Anticommutators of three-fermion operators for the Hubbard model on a graph of nine sites and eleven bonds

The number of electrons is free. H is the hopping below for each spin, plus U(n↑ − ½)(n↓ − ½) on each site. Enclose the lowest eigenvalue E₀ for
  (a) the hopping (−3c₁†c₂ − c₂†c₃ − c₂†c₄ − c₂†c₅ − 2c₃†c₆ − 2c₄†c₇ − c₅†c₆ − 3c₅†c₇ − 3c₅†c₈ − c₆†c₉ − c₈†c₉ + h.c.), with U = 24
  (b) the hopping (−3c₁†c₂ − 3c₂†c₃ − c₂†c₄ − 3c₂†c₅ − 3c₃†c₆ − c₄†c₇ − 3c₅†c₆ − 3c₅†c₇ − 4c₅†c₈ − c₆†c₉ − 4c₈†c₉ + h.c.), with U = 16, 8, 16, 8, 16, 8, 8, 16, 8 site by site
  (c) the hopping (−2c₁†c₂ − 4c₂†c₃ − 3c₂†c₄ − 4c₂†c₅ − 3c₃†c₆ − 3c₄†c₇ − 3c₅†c₆ − 2c₅†c₇ − 3c₅†c₈ − 4c₆†c₉ − 3c₈†c₉ + h.c.), with U = 32

Bounds are rounded outwards (lower ones down, upper ones up). Percentages come from the rounded numbers as printed.

(a) For the annihilator χ of one site and spin, let ζ = 2n − 1 for the opposite spin there. Let η be (U/8)ζχ plus each neighbour's annihilator times a share of that bond's hopping. Then η†η + ηη† is the number r², the sum of the squared coefficients. With A = rχ + η and B = rχ − η, A†A + BB† = 2r(r + K), where K is the site's shares of the bonds plus half its interaction. So K ≥ −r. Take
  at c₁, η = 3ζc₁ − (3/2)c₂, r² = 9 + 9/4 = 45/4
  at c₂, η = 3ζc₂ − (3/2)c₁ − (1/2)c₃ − (1/2)c₄ − (1/2)c₅, r² = 9 + 9/4 + 1/4 + 1/4 + 1/4 = 12
  at c₃, η = 3ζc₃ − (1/2)c₂ − c₆, r² = 9 + 1/4 + 1 = 41/4
  at c₄, η = 3ζc₄ − (1/2)c₂ − c₇, r² = 9 + 1/4 + 1 = 41/4
  at c₅, η = 3ζc₅ − (1/2)c₂ − (1/2)c₆ − (3/2)c₇ − (3/2)c₈, r² = 9 + 1/4 + 1/4 + 9/4 + 9/4 = 14
  at c₆, η = 3ζc₆ − c₃ − (1/2)c₅ − (1/2)c₉, r² = 9 + 1 + 1/4 + 1/4 = 21/2
  at c₇, η = 3ζc₇ − c₄ − (3/2)c₅, r² = 9 + 1 + 9/4 = 49/4
  at c₈, η = 3ζc₈ − (3/2)c₅ − (1/2)c₉, r² = 9 + 9/4 + 1/4 = 23/2
  at c₉, η = 3ζc₉ − (1/2)c₆ − (1/2)c₈, r² = 9 + 1/4 + 1/4 = 19/2
Each bond's two shares add up to its hopping, so H is the sum of the K over sites and spins, and E₀ ≥ −2(3√5/2 + 2√3 + √41/2 + √41/2 + √14 + √42/2 + 7/2 + √46/2 + √38/2) ≥ −60.3535.

For an upper bound, use a product of dimers, between which hopping has mean 0. A dimer with hopping t and repulsions U and U′ has the ground-state energy −√(4t² + (U + U′)²/16), and a lone electron has −U/4. Take the dimers 1–2, 3–6, 4–7 and 5–8, and one electron on each remaining site. Then E₀ ≤ −√(36 + 144) − √(16 + 144) − √(16 + 144) − √(36 + 144) − 6 = −6 − 12√5 − 8√10 ≤ −58.1310.

Hence −60.3535 ≤ E₀ ≤ −58.1310, a gap of 54% of the trial energy's depth below the level of separate atoms (at −54).

(b) Take
  at c₁, η = 2ζc₁ − (3/2)c₂, r² = 4 + 9/4 = 25/4
  at c₂, η = ζc₂ − (3/2)c₁ − (3/2)c₃ − (1/2)c₄ − c₅, r² = 1 + 9/4 + 9/4 + 1/4 + 1 = 27/4
  at c₃, η = 2ζc₃ − (3/2)c₂ − 2c₆, r² = 4 + 9/4 + 4 = 41/4
  at c₄, η = ζc₄ − (1/2)c₂ − (1/2)c₇, r² = 1 + 1/4 + 1/4 = 3/2
  at c₅, η = 2ζc₅ − 2c₂ − 2c₆ − (5/2)c₇ − 2c₈, r² = 4 + 4 + 4 + 25/4 + 4 = 89/4
  at c₆, η = ζc₆ − c₃ − c₅ − (1/2)c₉, r² = 1 + 1 + 1 + 1/4 = 13/4
  at c₇, η = ζc₇ − (1/2)c₄ − (1/2)c₅, r² = 1 + 1/4 + 1/4 = 3/2
  at c₈, η = 2ζc₈ − 2c₅ − 3c₉, r² = 4 + 4 + 9 = 17
  at c₉, η = ζc₉ − (1/2)c₆ − c₈, r² = 1 + 1/4 + 1 = 9/4
So E₀ ≥ −2(5/2 + 3√3/2 + √41/2 + √6/2 + √89/2 + √13/2 + √6/2 + √17 + 3/2) ≥ −45.7840.

Take the dimers 1–2, 3–6, 5–7 and 8–9, and one electron on each remaining site. Then E₀ ≤ −√(36 + 36) − √(36 + 36) − √(36 + 36) − √(64 + 36) − 2 = −12 − 18√2 ≤ −37.4558.

Hence −45.7840 ≤ E₀ ≤ −37.4558, a gap of 73% of the trial energy's depth below the level of separate atoms (at −26).

(c) Take
  at c₁, η = 4ζc₁ − c₂, r² = 16 + 1 = 17
  at c₂, η = 4ζc₂ − c₁ − 2c₃ − (3/2)c₄ − 2c₅, r² = 16 + 1 + 4 + 9/4 + 4 = 109/4
  at c₃, η = 4ζc₃ − 2c₂ − (3/2)c₆, r² = 16 + 4 + 9/4 = 89/4
  at c₄, η = 4ζc₄ − (3/2)c₂ − (3/2)c₇, r² = 16 + 9/4 + 9/4 = 41/2
  at c₅, η = 4ζc₅ − 2c₂ − (3/2)c₆ − c₇ − (3/2)c₈, r² = 16 + 4 + 9/4 + 1 + 9/4 = 51/2
  at c₆, η = 4ζc₆ − (3/2)c₃ − (3/2)c₅ − 2c₉, r² = 16 + 9/4 + 9/4 + 4 = 49/2
  at c₇, η = 4ζc₇ − (3/2)c₄ − c₅, r² = 16 + 9/4 + 1 = 77/4
  at c₈, η = 4ζc₈ − (3/2)c₅ − (3/2)c₉, r² = 16 + 9/4 + 9/4 = 41/2
  at c₉, η = 4ζc₉ − 2c₆ − (3/2)c₈, r² = 16 + 4 + 9/4 = 89/4
So E₀ ≥ −2(√17 + √109/2 + √89/2 + √82/2 + √102/2 + 7√2/2 + √77/2 + √82/2 + √89/2) ≥ −84.4393.

Take the dimers 2–3, 4–7, 5–8 and 6–9, and one electron on each remaining site. Then E₀ ≤ −√(64 + 256) − √(36 + 256) − √(36 + 256) − √(64 + 256) − 8 = −8 − 16√5 − 4√73 ≤ −77.9531.

Hence −84.4393 ≤ E₀ ≤ −77.9531, a gap of 109% of the trial energy's depth below the level of separate atoms (at −72).